Testing whether energies add for a quadratic-plus-sextic potential in three dimensions

(a) A particle in three dimensions has H = −∇² + V with V = r⁶ + 4r² (ħ²/2m = 1). E₀ is its lowest energy. The ground state has no node, so work among radial states. Here ∇²ψ = ψ″ + 2ψ′/r, with weight r². Let e₁ and e₂ be the corresponding energies with V replaced by V₁ = r⁶ and by V₂ = 4r². Prove or refute the claim E₀ ≥ e₁ + e₂.
(b) A particle in three dimensions has H = −∇² + V with V = r⁶ + 4r² (ħ²/2m = 1). E₀ is its lowest energy with angular momentum ℓ = 2. Writing ψ = r²Yf(r), with Y a spherical harmonic, makes f a radial function in 7 dimensions, with ∇²f = f″ + 6f′/r and weight r⁶. Let e₁ and e₂ be the corresponding energies with V replaced by V₁ = r⁶ and by V₂ = 4r². Prove or refute the claim E₀ ≥ e₁ + e₂.
(c) A particle in three dimensions has H = −∇² + V with V = r⁶ + 4r² (ħ²/2m = 1). E₀ is its lowest energy with angular momentum ℓ = 3. Writing ψ = r³Yf(r), with Y a spherical harmonic, makes f a radial function in 9 dimensions, with ∇²f = f″ + 8f′/r and weight r⁸. Let e₁ and e₂ be the corresponding energies with V replaced by V₁ = r⁶ and by V₂ = 4r². Prove or refute the claim E₀ ≥ e₁ + e₂.

Bounds are rounded outwards (lower ones down, upper ones up). Percentages and bounds on e₁ + e₂ come from the rounded numbers as printed.

(a) Adding the two Hamiltonians counts the kinetic energy twice, so the claim is not automatic. For real W(r), integrating ‖ψ′ + Wψ‖² by parts gives H = A†A + U, with A = d/dr + W and U = V + div W − W², where div W = W′ + 2W/r (it is enough to treat ψ that vanish near r = 0). As A†A ≥ 0, H ≥ inf U, and a number lies under U if the difference can be written with no negative term.

For V₁. With W = ar, U = r⁶ − a²r² + 3a, and inf U is largest near a = 1.61. For W = 3r/2,
  div W = 9/2 and W² = 9r²/4
  U = r⁶ − 9r²/4 + 9/2
  U − 19/6 = r⁶ − 9r²/4 + 4/3 = r²(r² − 1)² + 2(r² − 13/16)² + 5/384 ≥ 0
so e₁ ≥ 19/6 > 3.16.

For V₂. With W = ar, U = (4 − a²)r² + 3a, and inf U is largest near a = 2.00. For W = 2r,
  div W = 6 and W² = 4r²
  U = 6
so e₂ ≥ 6.

For V. The state ψ = e^(−ar²/2) has ⟨rⁿ⁺²⟩/⟨rⁿ⟩ = (n + 3)/(2a), and kinetic energy 3a/2. So ⟨H⟩ = 3a/2 + 105/(8a³) + 6/a, which has a minimum near a = 2.74, and a = 3 gives E₀ ≤ 9/2 + 35/72 + 2 = 503/72 < 6.99.

So E₀ ≤ 6.99 < 9.16 ≤ e₁ + e₂, and the claim is false. Numerically (uncertified) e₁ ≈ 4.339, e₂ ≈ 6.000 and E₀ ≈ 6.878, so the sum is off by 50% of the zero-point energy.

(b) For real W(r), integrating ‖f′ + Wf‖² by parts gives H = A†A + U, with A = d/dr + W and U = V + div W − W², where div W = W′ + 6W/r (it is enough to treat f that vanish near r = 0).

For V₁. With W = ar, U = r⁶ − a²r² + 7a, and inf U is largest near a = 2.46. For W = 2r,
  div W = 14 and W² = 4r²
  U = r⁶ − 4r² + 14
  U − 87/8 = r⁶ − 4r² + 25/8 = r²(r² − 1)² + 2(r² − 5/4)² ≥ 0
so e₁ ≥ 87/8 > 10.87.

For V₂. With W = ar, U = (4 − a²)r² + 7a, and inf U is largest near a = 2.00. For W = 2r,
  div W = 14 and W² = 4r²
  U = 14
so e₂ ≥ 14.

For V. The state f = e^(−ar²/2) has ⟨rⁿ⁺²⟩/⟨rⁿ⟩ = (n + 7)/(2a), and kinetic energy 7a/2. So ⟨H⟩ = 7a/2 + 693/(8a³) + 14/a, which has a minimum near a = 3.29, and a = 3 gives E₀ ≤ 21/2 + 77/24 + 14/3 = 147/8 < 18.38.

So E₀ ≤ 18.38 < 24.87 ≤ e₁ + e₂, and the claim is false. Numerically (uncertified) e₁ ≈ 13.354, e₂ ≈ 14.000 and E₀ ≈ 18.030, so the sum is off by 52% of the height above the bottom of the well.

(c) For real W(r), integrating ‖f′ + Wf‖² by parts gives H = A†A + U, with A = d/dr + W and U = V + div W − W², where div W = W′ + 8W/r (it is enough to treat f that vanish near r = 0).

For V₁. With W = ar, U = r⁶ − a²r² + 9a, and inf U is largest near a = 2.79. For W = 3r,
  div W = 27 and W² = 9r²
  U = r⁶ − 9r² + 27
  U − 49/3 = r⁶ − 9r² + 32/3 = r²(r² − 2)² + 4(r² − 13/8)² + 5/48 ≥ 0
so e₁ ≥ 49/3 > 16.33.

For V₂. With W = ar, U = (4 − a²)r² + 9a, and inf U is largest near a = 2.00. For W = 2r,
  div W = 18 and W² = 4r²
  U = 18
so e₂ ≥ 18.

For V. The state f = e^(−ar²/2) has ⟨rⁿ⁺²⟩/⟨rⁿ⟩ = (n + 9)/(2a), and kinetic energy 9a/2. So ⟨H⟩ = 9a/2 + 1287/(8a³) + 18/a, which has a minimum near a = 3.54, and a = 7/2 gives E₀ ≤ 63/4 + 1287/343 + 36/7 = 33813/1372 < 24.65.

So E₀ ≤ 24.65 < 34.33 ≤ e₁ + e₂, and the claim is false. Numerically (uncertified) e₁ ≈ 18.903, e₂ ≈ 18.000 and E₀ ≈ 24.413, so the sum is off by 51% of the height above the bottom of the well.